Frustrating spins 1/2 on an 11-site fragment of the face-centred cubic lattice

All 11 sites have spin s = 1/2. H = Σ J Sᵢ·Sⱼ over 24 bonds:
J = 1 on 1–3, 2–3, 3–4, 3–5, 3–6, 3–7, 3–8, 3–9, 6–10, 7–11, 8–10, 9–11
J = x on 1–6, 1–7, 2–6, 2–8, 4–7, 4–9, 5–8, 5–9, 6–7, 6–8, 7–9, 8–9
As x rises from 0, bound the first point x* at which the ground state's total spin changes.

Bounds are rounded outwards (lower ones down, upper ones up), and the intercepts and slopes of the states' lines are rounded up. Percentages come from the printed bounds.

Write H = A + xB. For x ≤ 0, Lieb–Mattis applies to the sublattices {1,2,4…9} and {3,10,11}, of spins 8×1/2 = 4 and 3×1/2 = 3/2, so S = 5/2. Let E be the lowest energy with S = 5/2, and F that of the other 5 sectors. Certified diagonalization (<0.1 s) gives, at x = 0:
S | multiplets | energy ≥ | slope ⟨B⟩ ≤
1/2 | 132 | −3.382 | 0.840
3/2 | 165 | −3.827 | 1.626
5/2 | 110 | −4.303 | 2.416
7/2 | 44 | −2.980 | 2.793
9/2 | 10 | −1.542 | 2.999
11/2 | 1 | 2.999 | 3.001

Split B into solvable pieces, with S(…) summing spins:
  0.5 S(1,6,7)² ≥ 0.5×(1/2)×(3/2) = 0.375; likewise S(5,8,9)²
  0.5 S(2,6,8)² ≥ 0.5×(1/2)×(3/2) = 0.375; likewise S(4,7,9)²
Subtract the squares' s(s+1) terms, 6×0.75 = 4.5. So B ≥ 2×0.375 + 2×0.375 − 4.5 = −3. By Weyl, F ≥ −3.827 − 3x while E's state at x = 0 gives E ≤ −4.302 + 2.416x, so x* ≥ 0.475/5.416 ≥ 0.0877.

E and F are concave, so they lie above their chords and below their states' lines ⟨A⟩ + x⟨B⟩. The spin holds while one of E's lines is under F's chords, and has changed once one of F's lines is under E's chords. A coarse scan first finds the spin changed at x = 0.5, so start there.
x = 0.5: E ≥ −3.33 with line −3.908 + 1.159x, and F ≥ −3.983 (S = 1/2) with line −2.98 − 2.004x.
  −4.302 + 2.416x minus F's chord is −0.475 at 0 and 0.889 at 0.5, so x* ≥ 0.5×0.475/1.364 ≥ 0.17.
  −2.98 − 2.004x minus E's chord is 1.323 at 0 and −0.652 at 0.5, so x* ≤ 0.5×1.323/1.975 ≤ 0.34.
x = 0.3: E ≥ −3.645 with line −4.214 + 1.9x, and F ≥ −3.744 (S = 3/2) with line −3.606 − 0.458x.
  −4.214 + 1.9x minus F's chord is −0.387 at 0 and 0.1 at 0.3, so x* ≥ 0.3×0.387/0.487 ≥ 0.238.
  −3.606 − 0.458x minus E's chord is 0.697 at 0 and −0.0984 at 0.3, so x* ≤ 0.3×0.697/0.7954 ≤ 0.263.
x = 0.25: E ≥ −3.743 with line −4.2471 + 2.0169x, and F ≥ −3.7235 (S = 3/2) with line −3.6363 − 0.3484x.
  [0, 0.25] is safe: at worst, at 0.25, −3.742 < −3.724.
  −4.2471 + 2.0169x minus F's chord is −0.019375 at 0.25 and 0.10197 at 0.3, so x* ≥ 0.25 + 0.05×0.019375/0.121345 ≥ 0.2579.
  −3.6363 − 0.3484x minus E's chord is 0.0196 at 0.25 and −0.09582 at 0.3, so x* ≤ 0.25 + 0.05×0.0196/0.11542 ≤ 0.2585.

So 0.2579 ≤ x* ≤ 0.2585. The width is 0.23% of the lower end, and Weyl's bound reached 34% of that end. To first order in x, S = 1/2 would cross at (−3.382 + 4.303)/(2.416 − 0.84) ≈ 0.584. Classical spins start to cant near 0.211. Further diagonalization finds a ground state with S = 3/2 at x = 0.26; S = 1/2 at x = 0.5, 1, 1.5, 2, 3, 5 and 10.